Two qubits, and two modes with anisotropic and transverse coupling

With Pauli matrices X, Y, Z and untruncated oscillators a and b, in units of a's quantum,
H = Z₁ + 2Z₂ + a†a + 2b†b + [(0.4(X₁ + X₂) − 0.2i(Y₁ + Y₂))a† + h.c.] + 0.5(X₁ + X₂)(b + b†).
Bound the ground energy E from below, by sums of squares and by constraints on the ground state's moments.

Bounds are rounded outwards (lower ones down, upper ones up). Gaps and percentages come from the printed numbers, unless stated otherwise.

H is real and commutes with Z₁Z₂(−1)^(a†a + b†b). A Ritz state with up to 8 quanta gives E ≤ −3.15987843, which is S ≈ 0.160 below the uncoupled level at −3.000. Dropping the squares A†A with A = 0.4(X₁ + X₂) − 0.2i(Y₁ + Y₂) + a and 2A†A with A = 0.25(X₁ + X₂) + b leaves −0.65 + 0.84Z₁ + 1.84Z₂ − 0.57X₁X₂ − 0.08Y₁Y₂, so E ≥ −3.3745, a gap of 1.3 S.

Any other squares A†A may be dropped too, if what remains acts on the qubits alone. Letting A combine a, a†, b, b† and qubit operators of the same symmetry gives −3.1643, closing 98% of that gap. Further terms in A, the best pair first, with the runners-up in brackets:
Z₁Z₂a and Z₁Z₂a†: −3.1616, 99% closed (in their place, the pair with Z₁b would reach about −3.1616 and that with Z₁a −3.1617).
Z₁b and Z₁b†: −3.16048, 99.7% closed (in their place, the pair with Z₁Z₂b would reach about −3.16053 and that with Z₂b −3.16073).

Pruned and rounded, such a certificate is H = R + Σ Qᵢⱼvᵢ†vⱼ, with Q positive semidefinite and given by its lower triangle:
v = (X₁, iY₁, X₂, iY₂, a, a†, b, b†),
Q = [0.616; −0.5, 0.444; 0, 0.007, 1.07; 0.022, 0, −0.999, 0.953; 0.353, −0.264, 0.327, −0.284, 0.97; 0.047, −0.064, 0.073, −0.084, 0, 0.03; 0.395, −0.108, 0.343, −0.159, −0.037, −0.072, 1.942; 0.105, −0.108, 0.157, −0.159, 0.072, 0.037, 0, 0.058].
Expanding reproduces H's terms with oscillators, for example:
X₁a: 0.353 + 0.047 = 0.4
iY₁a: 0.264 − 0.064 = 0.2
X₂a: 0.327 + 0.073 = 0.4
iY₂a: 0.284 − 0.084 = 0.2
X₁b: 0.395 + 0.105 = 0.5
X₂b: 0.343 + 0.157 = 0.5
a†a: 0.97 + 0.03 = 1
b†b: 1.942 + 0.058 = 2
iY₁b: 0.108 − 0.108 = 0
iY₂b: 0.159 − 0.159 = 0
What remains is R = −3.171 + 0.002Z₂, whose lowest eigenvalue gives E ≥ −3.173. This short version closes 94% of the first gap.

Allowing every A that is linear in the oscillators is the same as minimizing ⟨H⟩ over moments of degree 2 with all ⟨A†A⟩ ≥ 0, and gives −3.159892. An eigenstate also has ⟨[H, O]⟩ = 0, which that optimum violates. Of the most violated cases, these four gain most, with shares from unrounded bounds:
[H, Z₁X₂a] = −0.4Z₁ + 0.2(X₁X₂ − Z₁Z₂) − 0.4iY₁X₂ − Z₁X₂a + 4iZ₁Y₂a − 0.4(X₁X₂a² − X₁X₂a†a − Z₁Z₂a² + Z₁Z₂a†a) − 0.8i(Y₁X₂a² + Y₁X₂a†a) − i(Y₁X₂ab + Y₁X₂b†a) has the mean −4.9e-4. Imposed alone, it closes under 1% of what is left.
[H, iY₁a] = −0.2 − 0.4Z₁ − 0.4iY₁X₂ − 0.2Y₁Y₂ + 2X₁a − iY₁a − 0.8(Z₁a² + Z₁a†a) − Z₁ab − Z₁b†a has the mean 4.2e-4. Imposed alone, it closes under 1% of what is left.
[H, X₁a] = −0.4 − 0.2Z₁ − 0.4X₁X₂ + 0.2iX₁Y₂ − X₁a + 2iY₁a + 0.4(Z₁a² − Z₁a†a) has the mean −2.3e-4. Imposed alone, it closes under 1% of what is left.
[H, iZ₁Y₂a] = −0.2Z₁ + 0.2iX₁Y₂ + 0.4(Y₁Y₂ − Z₁Z₂) + 4Z₁X₂a − iZ₁Y₂a − 0.4i(X₁Y₂a² − X₁Y₂a†a) + 0.8(Y₁Y₂a² + Y₁Y₂a†a − Z₁Z₂a² − Z₁Z₂a†a) + Y₁Y₂ab + Y₁Y₂b†a − Z₁Z₂ab − Z₁Z₂b†a has the mean 4.2e-4. Imposed alone, it closes under 1% of what is left.
A ground state has ⟨O†[H, O]⟩ ≥ 0 as well, since O cannot lower its energy. The cases that limit the fourth moments are
O = a²: ⟨0.8(X₁a†²a + X₂a†²a) − 0.4i(Y₁a†²a + Y₂a†²a) + 2a†²a²⟩ ≤ 0.
O = ab: ⟨0.5(X₁a†b†a + X₂a†b†a) + 0.4(X₁a†b†b + X₂a†b†b) − 0.2i(Y₁a†b†b + Y₂a†b†b) + 3a†b†ab⟩ ≤ 0.
O = b²: ⟨X₁b†²b + X₂b†²b + 4b†²b²⟩ ≤ 0.

In the table O runs over the products whose commutator fits the degree, and ⟨Oᵢ†[H, Oⱼ]⟩ is a positive matrix. A row keeps the bound from a subset of its constraints if that came out higher.
constraints | moments | lower bound | gap/S | time
degree 2: squares | 65 | −3.159892 | 8.5e-5 | 20 ms
and [H, O] | 65 | −3.1598867 | 5.2e-5 | 20 ms
and O†[H, O] | 65 | −3.1598867 | 5.2e-5 | 50 ms
degree 4: squares alone | 291 | −3.159892 | 8.5e-5 | 0.1 s
and O†[H, O] for O = a², ab, b² | 291 | −3.15987882 | 2.4e-6 | 0.2 s
and [H, O] | 291 | −3.15987869 | 1.6e-6 | 0.2 s
and O†[H, O] | 291 | −3.15987869* | 1.6e-6 | 0.7 s
*Proved, but the solver was too inaccurate to tell whether these constraints give more.
Squares of degree 4 alone gain nothing, as their quartic terms cannot cancel. The solver's residuals are bounded with the ground state's ‖aᵏψ‖ ≤ 1.2ᵏ and ‖bᵏψ‖ ≤ 0.5ᵏ, which follow from taking those powers for O. Maximizing ⟨H⟩ under the last row's constraints gives E ≤ −3.1598777 with no trial state.

With ⟨H⟩ held below the Ritz bound, the sixth row encloses these moments of the equal mixture of ground states:
moment | first row's optimum (uncertified) | proved
⟨Z₁⟩ | −0.931 | [−0.9308, −0.9307]
⟨Z₂⟩ | −0.968 | [−0.9677, −0.9676]
⟨X₁a⟩ | −0.135 | [−0.1347, −0.1346]
⟨iY₁a⟩ | 0.082 | [0.0818, 0.0819]
⟨X₂a⟩ | −0.089 | [−0.0893, −0.0892]
⟨iY₂a⟩ | 0.050 | [0.0495, 0.0496]
⟨X₁b⟩ | −0.170 | [−0.1695, −0.1694]
⟨X₂b⟩ | −0.121 | [−0.1210, −0.1209]
⟨a²⟩ | 0.116 | [0.1158, 0.1159]